Matching powers in a factorization for a hindered plane rotor

(a) A plane rotor has H = −d²/dθ² + V with V = −21/8 + cos θ − (25/8) cos 2θ − (3/2) cos 3θ − (1/2) cos 4θ, on 2π-periodic functions and in units of its rotational constant. E₀ is its lowest energy. Choose the factorization so as to cancel as much of V as possible. Does it give E₀ exactly?
(b) As in (a), with V = −21/8 + (3/2) cos θ − (25/8) cos 2θ − (3/2) cos 3θ − (1/2) cos 4θ.

Bounds are rounded outwards (lower ones down, upper ones up). Gaps and percentages come from the rounded numbers as printed.

(a) The ground state has no node, so work among states even in θ. With c = cos θ ∈ [−1, 1], V = −4c⁴ − 6c³ − 9c²/4 + 11c/2.

For real W(θ), integrating ‖ψ′ + Wψ‖² by parts gives H = A†A + U, with A = d/dθ + W and U = V + W′ − W². As A†A ≥ 0, E₀ ≥ inf U, and a number lies under U if the difference can be written with no negative term. Take W = (ac + b) sin θ, and cancel the coefficients in U of
  c⁴: a² − 4 = 0, take a = 2
  c³: 2ab − 6 = 4b − 6 = 0, so b = 3/2

With W = (2c + 3/2) sin θ,
  W′ = 4c² + 3c/2 − 2 and W² = −4c⁴ − 6c³ + 7c²/4 + 6c + 9/4
  U = c − 17/4
  U + 21/4 = c + 1 ≥ 0
so E₀ ≥ −21/4 = −5.25, though not with equality, as U isn't constant.

It pays to cancel less. For W = (c² + 7c/3) sin θ,
  W′ = 3c³ + 14c²/3 − 2c − 7/3 and W² = −c⁶ − 14c⁵/3 − 40c⁴/9 + 14c³/3 + 49c²/9
  U = c⁶ + 14c⁵/3 + 4c⁴/9 − 23c³/3 − 109c²/36 + 7c/2 − 7/3
  U + 53/12 = (c + 1)[(c − 11/12)²[(c + 2/3)²(c + 25/6) + (c/48 + 13/108)] + (2209/5184 − 185c/6912)] ≥ 0
so E₀ ≥ −53/12 > −4.417.

Upper bound. The mean energy of any trial state is at least E₀. Take ψ = 1 − 2c, so that ψ′ = 2 sin θ. Averaging over the normalized measure, ⟨cⁿ⁺²⟩/⟨cⁿ⟩ = (n + 1)/(n + 2) and odd moments vanish, so ⟨c²⟩ = 1/2, ⟨c⁴⟩ = 3/8 and ⟨c⁶⟩ = 5/16. Then
  norm = ⟨4c² − 4c + 1⟩ = 2 + 1 = 3
  kinetic = ⟨−4c² + 4⟩ = −2 + 4 = 2
  potential = ⟨−16c⁶ − 8c⁵ + 11c⁴ + 25c³ − 97c²/4 + 11c/2⟩ = −5 + 33/8 − 97/8 = −13
and E₀ ≤ (2 − 13)/3 = −11/3 < −3.666.

A more flexible state does better. Take ψ = 1 − 2c + 2c², so that ψ′ = (2 − 4c) sin θ. With ⟨c⁸⟩ = 35/128 as well,
  norm = ⟨4c⁴ − 8c³ + 8c² − 4c + 1⟩ = 3/2 + 4 + 1 = 13/2
  kinetic = ⟨−16c⁴ + 16c³ + 12c² − 16c + 4⟩ = −6 + 6 + 4 = 4
  potential = ⟨−16c⁸ + 8c⁷ + 7c⁶ + 8c⁵ − 42c⁴ + 47c³ − 97c²/4 + 11c/2⟩ = −35/8 + 35/16 − 63/4 − 97/8 = −481/16
and E₀ ≤ (4 − 481/16)/(13/2) = −417/104 < −4.009.

So −4.417 ≤ E₀ ≤ −4.009, a gap of 15% of the zero-point energy (2.71). Numerically (uncertified) E₀ ≈ −4.0376. On the same scale the lower bounds −5.250 and −4.417 miss it by 45% and 14%, and the upper bounds −3.666 and −4.009 by 14% and 1.1%.

(b) With c = cos θ ∈ [−1, 1], V = −4c⁴ − 6c³ − 9c²/4 + 6c.

Take W = (ac + b) sin θ, and cancel the coefficients in U of
  c⁴: a² − 4 = 0, take a = 2
  c³: 2ab − 6 = 4b − 6 = 0, so b = 3/2

With W = (2c + 3/2) sin θ,
  W′ = 4c² + 3c/2 − 2 and W² = −4c⁴ − 6c³ + 7c²/4 + 6c + 9/4
  U = 3c/2 − 17/4
  U + 23/4 = 3c/2 + 3/2 = (3/2)(c + 1) ≥ 0
so E₀ ≥ −23/4 = −5.75, though not with equality, as U isn't constant.

It pays to cancel less. For W = (3c/2) sin θ,
  W′ = 3c² − 3/2 and W² = 9c²/4 − 9c⁴/4
  U = −7c⁴/4 − 6c³ − 3c²/2 + 6c − 3/2
  U + 315/64 = −7c⁴/4 − 6c³ − 3c²/2 + 6c + 219/64 = (c + 5/6)²[(1 − c)(7c/4 + 29/6) + 1/48] + (11/216)(c + 1) ≥ 0
so E₀ ≥ −315/64 > −4.922.

Upper bound. Take ψ = 1 − 2c, so that ψ′ = 2 sin θ. Averaging over the normalized measure, ⟨cⁿ⁺²⟩/⟨cⁿ⟩ = (n + 1)/(n + 2) and odd moments vanish, so ⟨c²⟩ = 1/2, ⟨c⁴⟩ = 3/8 and ⟨c⁶⟩ = 5/16. Then
  norm = ⟨4c² − 4c + 1⟩ = 2 + 1 = 3
  kinetic = ⟨−4c² + 4⟩ = −2 + 4 = 2
  potential = ⟨−16c⁶ − 8c⁵ + 11c⁴ + 27c³ − 105c²/4 + 6c⟩ = −5 + 33/8 − 105/8 = −14
and E₀ ≤ (2 − 14)/3 = −4.

A more flexible state does better. Take ψ = 1 − 3c + 3c², so that ψ′ = (3 − 6c) sin θ. With ⟨c⁸⟩ = 35/128 as well,
  norm = ⟨9c⁴ − 18c³ + 15c² − 6c + 1⟩ = 27/8 + 15/2 + 1 = 95/8
  kinetic = ⟨−36c⁴ + 36c³ + 27c² − 36c + 9⟩ = −27/2 + 27/2 + 9 = 9
  potential = ⟨−36c⁸ + 18c⁷ + 111c⁶/4 + 57c⁵/2 − 439c⁴/4 + 195c³/2 − 153c²/4 + 6c⟩ = −315/32 + 555/64 − 1317/32 − 153/8 = −3933/64
and E₀ ≤ (9 − 3933/64)/(95/8) = −3357/760 < −4.417.

So −4.922 ≤ E₀ ≤ −4.417, a gap of 28% of the zero-point energy (1.79). Numerically (uncertified) E₀ ≈ −4.4595. On the same scale the lower bounds −5.750 and −4.922 miss it by 72% and 26%, and the upper bounds −4.000 and −4.417 by 26% and 2.4%.